Certifying the spin gap of a C₁₂H₁₀ non-Kekulé diradical with two pentagons in the Hubbard model

The molecule is C₁₂H₁₀, with the SMILES [CH2]C(=C)C1=C([CH2])C=C2C=CC=C21. Its 12 carbons, numbered in that order, have one π orbital each, and the 13 bonds are 1–2–3, 4–5–6, 7–8–9–10–11–12, 2–4, 4–12, 5–7 and 8–12. The Hamiltonian is H = −t Σ hᵢⱼ + U Σ nᵢ↑nᵢ↓, where hᵢⱼ = Σσ (c†ᵢσ cⱼσ + h.c.) hops along a bond. Here t = 1 and U = 1.5, so energies are in units of t.

For 12 π electrons in this finite lattice model, E(S) is the lowest energy with total spin S. Which spin lies lowest, and by how much?

Bounds are rounded outwards (lower ones down, upper ones up). Gaps and ratios come from the rounded numbers.

The Hückel levels are −2.470, −1.793, −1.457, −0.901, −0.734, 0 (twice), 0.224, 1.354, 1.587, 1.979 and 2.212, so 12 free electrons leave an open shell, with two in the two orbitals at 0. That level is spanned by |1⟩ − |3⟩ and |1⟩ − |4⟩ + |7⟩ − |9⟩ + |11⟩. The odd ring on atoms 4, 5, 7, 8 and 12 puts the graph outside Lieb's theorem. The table has the first four of the seven possible spins.

S | multiplets | free electrons | E(S) ≤ (Lanczos vector)
0 | 226,512 | −14.71 | −10.861
1 | 382,239 | −14.71 | −10.941
2 | 196,625 | −13.75 | −10.284
3 | 44,044 | −11.50 | −8.487

The trial states suggest Δ = E(0) − E(1) ≈ 0.080, but a positive lower bound on Δ needs a lower bound on E(0) above −10.941. We minimize ⟨H⟩ over moments for which ⟨A†B⟩ is a positive semidefinite matrix, and verify the dual solution in interval arithmetic. The sector enters as ⟨A†Z⟩ = 0 for Z = Σnᵢ − 12 and the total Sᶻ − S and S⁺, which annihilate a multiplet's top state. Moments are averaged over the symmetry (1↔3). Rung 0 draws A and B from 1, cᵢσ, nᵢ, nᵢ↑nᵢ↓, cᵢ↑cᵢ↓ and the spins Sᵢ, and each later rung adds a family, all together with adjoints, spin-rotated images and i ↔ j.

rung | added | moments | seconds | E(0) ≥ | E(1) ≥ | Δ ≥ | Δ ≤
0 | – | 413 and 758 | 0.8 | −14.601 | −14.599 | −3.660 | 3.738
1 | nᵢ↓cᵢ↑ on the 12 atoms | 580 and 1092 | 1.3 | −11.580 | −11.395 | −0.639 | 0.534
2 | Sᶻᵢcⱼ↑ + S⁻ᵢcⱼ↓ on the 13 bonds | 1266 and 2516 | 9.0 | −11.207 | −11.139 | −0.266 | 0.278
3 | c†ᵢσ cⱼσ′ and cᵢσ cⱼσ′ on the 13 bonds | 1997 and 4472 | 43 | −11.188 | −11.130 | −0.247 | 0.269

No rung proves Δ > 0: the last leaves 0.327 between the bounds on E(0), which is 4.1 times the expected gap. The differences of each rung's two lower bounds, −0.185, −0.068 and −0.058 from rung 1 on, are only estimates, and rungs 1, 2 and 3 have the sign opposite to the trial states'.

Fixing Sᶻ = 0 alone could never prove this order, since the triplet has such a component too. At rung 1 the bound with no condition on the spin is −11.580, against −11.580 for S = 0.

Some uncertified moments at rung 3, beside the symmetry-averaged trial states', are:

moment | S = 0, optimum | S = 0, trial | S = 1, optimum | S = 1, trial
⟨Sᶻ₁⟩ | 0.000 | 0.000 | 0.297 | 0.313
⟨Sᶻ₂⟩ | 0.000 | 0.000 | −0.049 | −0.059
⟨Sᶻ₄⟩ | 0.000 | 0.000 | 0.106 | 0.135
⟨Sᶻ₅⟩ | 0.000 | 0.000 | −0.007 | −0.012
⟨Sᶻ₆⟩ | 0.000 | 0.000 | 0.061 | 0.018
⟨Sᶻ₇⟩ | 0.000 | 0.000 | 0.104 | 0.111
⟨Sᶻ₈⟩ | 0.000 | 0.000 | −0.001 | −0.022
⟨Sᶻ₉⟩ | 0.000 | 0.000 | 0.102 | 0.139
⟨h₁₂⟩ | 1.183 | 1.249 | 1.191 | 1.201
⟨h₂₄⟩ | 0.892 | 0.722 | 0.874 | 0.847
⟨h₄₅⟩ | 0.810 | 0.752 | 0.818 | 0.772
⟨h₄,₁₂⟩ | 1.124 | 1.314 | 1.105 | 1.158
⟨h₅₆⟩ | 1.444 | 1.518 | 1.435 | 1.528
⟨h₅₇⟩ | 0.917 | 0.881 | 0.920 | 0.852
⟨h₇₈⟩ | 1.231 | 1.212 | 1.237 | 1.332
⟨h₈₉⟩ | 1.025 | 1.081 | 1.012 | 0.982
electrons per orbital at −0.901 | 1.944 | 1.931 | 1.913 | 1.953
electrons per orbital at −0.734 | 1.902 | 1.921 | 1.871 | 1.915
electrons per orbital at 0.000 | 0.908 | 0.968 | 0.934 | 0.999
electrons per orbital at 0.224 | 0.318 | 0.177 | 0.309 | 0.103

For other values of U the first rungs give these lower bounds on Δ.

U | E(1) ≤ | E(0) ≤ | difference | rung 1 | rung 2
1 | −12.089 | −12.021 | 0.068 | −0.403 | −0.162
2 | −9.903 | −9.818 | 0.085 | −0.869 | −0.372
4 | −6.817 | −6.736 | 0.081 | −1.472 | −0.613
8 | −3.905 | −3.852 | 0.053 | −1.534 | −0.534
16 | −2.033 | −2.004 | 0.029 | −1.042 | −0.293